Flux 0 or π in the spinless t–V model on a chain with triangles, four-rings and four sites per cell

Spinless fermions move on an infinite one-dimensional lattice with sites A, B, C and D in each cell. Each cell's bonds, with the far end's cell offset in brackets, are of five types:
  α: A–C, C–D
  β: A–D
  γ: B–C
  δ: C–C(1)
  ζ: D–A(1)
Coordination numbers are 3 for A and D, 1 for B, and 5 for C.

  H = Σ_bonds [−t T_ij + V n_i n_j],

with T_ij = c†_i c_j + h.c. and n_i = c†_i c_i. Here t = 1 and V = 3. In a second model t has the opposite sign on C–D, in every cell. Which has the lower ground-state energy per site e, at n = 1/8, 1/4, 1/2, 5/8 and 3/4 fermions per site?

Bounds are rounded outwards (lower ones down, upper ones up). Gaps come from the printed numbers.

Only the product of signs around a ring matters. The mean diagonal element of the k-th power of the matrix −t_ij sums closed walks of k steps. For k = 2 to 5 it is 3, −1.5, 21 and −25 in the first model, and 3, 1.5, 17 and 15 in the second, so rings of three sites tell them apart.

Lower bounds come from Anderson's argument. In a symmetry-averaged state equivalent terms have equal means, so one cell of H − μ Σ n_i has the same mean as any cluster operator h with the same total coefficient for each type of term. That mean is at least the lowest level of h over all particle numbers. The equivalent sites are A ~ D. In the second model the symmetries may change signs of c, so within a type a hopping on a reversed bond counts with a minus sign. The coefficients are optimized on the sites A0 B0 C0 D0 A1 C1, and then on A0 C0 D0 A1 B1 C1 D1 A2 B2 C2 D2 A3 C3, in 3 s a point. Sites are named by position, so B1 is site B of cell 1. Upper bounds are from matrix-product states of bond dimension up to 56. The gap between the two is given relative to the energy that the upper bound gains over uncorrelated sites, filled at random.

For the first model at n = 1/2, with sites numbered from 1 as listed, the coefficients on six sites, at μ = 2.96, round to
  h = −0.73 T_13 − 1.02 T_34 − 0.25 T_56 − T_14 − T_23 − T_36 − T_45 + 3.03 n_1 n_3 + 3.1 n_3 n_4 − 0.13 n_5 n_6 + 3 n_1 n_4 + 3 n_2 n_3 + 3 n_3 n_6 + 3 n_4 n_5 − 1.75 n_1 − 2.98 n_4 − 1.19 n_5 − 2.96 n_2 − 2.94 n_3 − 0.02 n_6.
With 0, 1, 2, … fermions the lowest levels are about 0.00, −4.95, −7.476, −7.474, −7.468, −3.61, 6.16. The proved minimum gives e ≥ [−7.4760 + 2.96 × 2]/4 = −0.3890. A separate certificate, not shown, has less rounded coefficients, and its own minimum over all particle numbers gives −0.3883.

For the second, the coefficients on six sites, at μ = 2.99, round to
  h = −0.68 T_13 + 0.96 T_34 − 0.36 T_56 − T_14 − T_23 − T_36 − T_45 + 2.72 n_1 n_3 + 3.48 n_3 n_4 − 0.2 n_5 n_6 + 3 n_1 n_4 + 3 n_2 n_3 + 3 n_3 n_6 + 3 n_4 n_5 − 1.77 n_1 − 2.98 n_4 − 1.23 n_5 − 2.99 n_2 − 3.24 n_3 + 0.25 n_6.
The levels are about 0.00, −4.67, −7.339, −7.338, −7.333, −3.65, 6.04. The proved minimum gives e ≥ [−7.3388 + 2.99 × 2]/4 = −0.3397. A separate certificate with less rounded coefficients gives −0.3391.

The table's other lower bounds, including all those on 13 sites, come from separate certificates that are not shown. Unless stated otherwise, what follows uses the better lower bound in each row.
n | model | lower bound, 6 sites | lower bound, 13 sites | upper bound | uncorrelated sites | gap
1/8 | first | −0.4453 | −0.3841 | −0.3704 | 0.0703 | 3.1%
1/8 | second | −0.3474 | −0.2862 | −0.2672 | 0.0703 | 5.6%
1/4 | first | −0.5480 | −0.4833 | −0.4717 | 0.2813 | 1.5%
1/4 | second | −0.4931 | −0.4051 | −0.3796 | 0.2813 | 3.9%
1/2 | first | −0.3883 | −0.3335 | −0.3223 | 1.1250 | 0.77%
1/2 | second | −0.3391 | −0.2789 | −0.2665 | 1.1250 | 0.89%
5/8 | first | 0.2056 | 0.2938 | 0.3114 | 1.7578 | 1.2%
5/8 | second | 0.1508 | 0.2672 | 0.2998 | 1.7578 | 2.2%
3/4 | first | 1.1002 | 1.2168 | 1.2347 | 2.5313 | 1.4%
3/4 | second | 0.9915 | 1.0784 | 1.0821 | 2.5313 | 0.26%

The second energy minus the first lies, at
  n = 1/8: between −0.2862 + 0.3704 = 0.0842 and −0.2672 + 0.3841 = 0.1169, so the first model is lower.
  n = 1/4: between −0.4051 + 0.4717 = 0.0666 and −0.3796 + 0.4833 = 0.1037, so the first model is lower.
  n = 1/2: between −0.2789 + 0.3223 = 0.0434 and −0.2665 + 0.3335 = 0.067, so the first model is lower.
  n = 5/8: between 0.2672 − 0.3114 = −0.0442 and 0.2998 − 0.2938 = 0.006, so these bounds do not decide. The trial energies differ by −0.0116.
  n = 3/4: between 1.0784 − 1.2347 = −0.1563 and 1.0821 − 1.2168 = −0.1347, so the second model is lower.
The 6-site bounds already decide n = 1/8 and 3/4. By continuity the two energies cross between n = 1/2 and 3/4.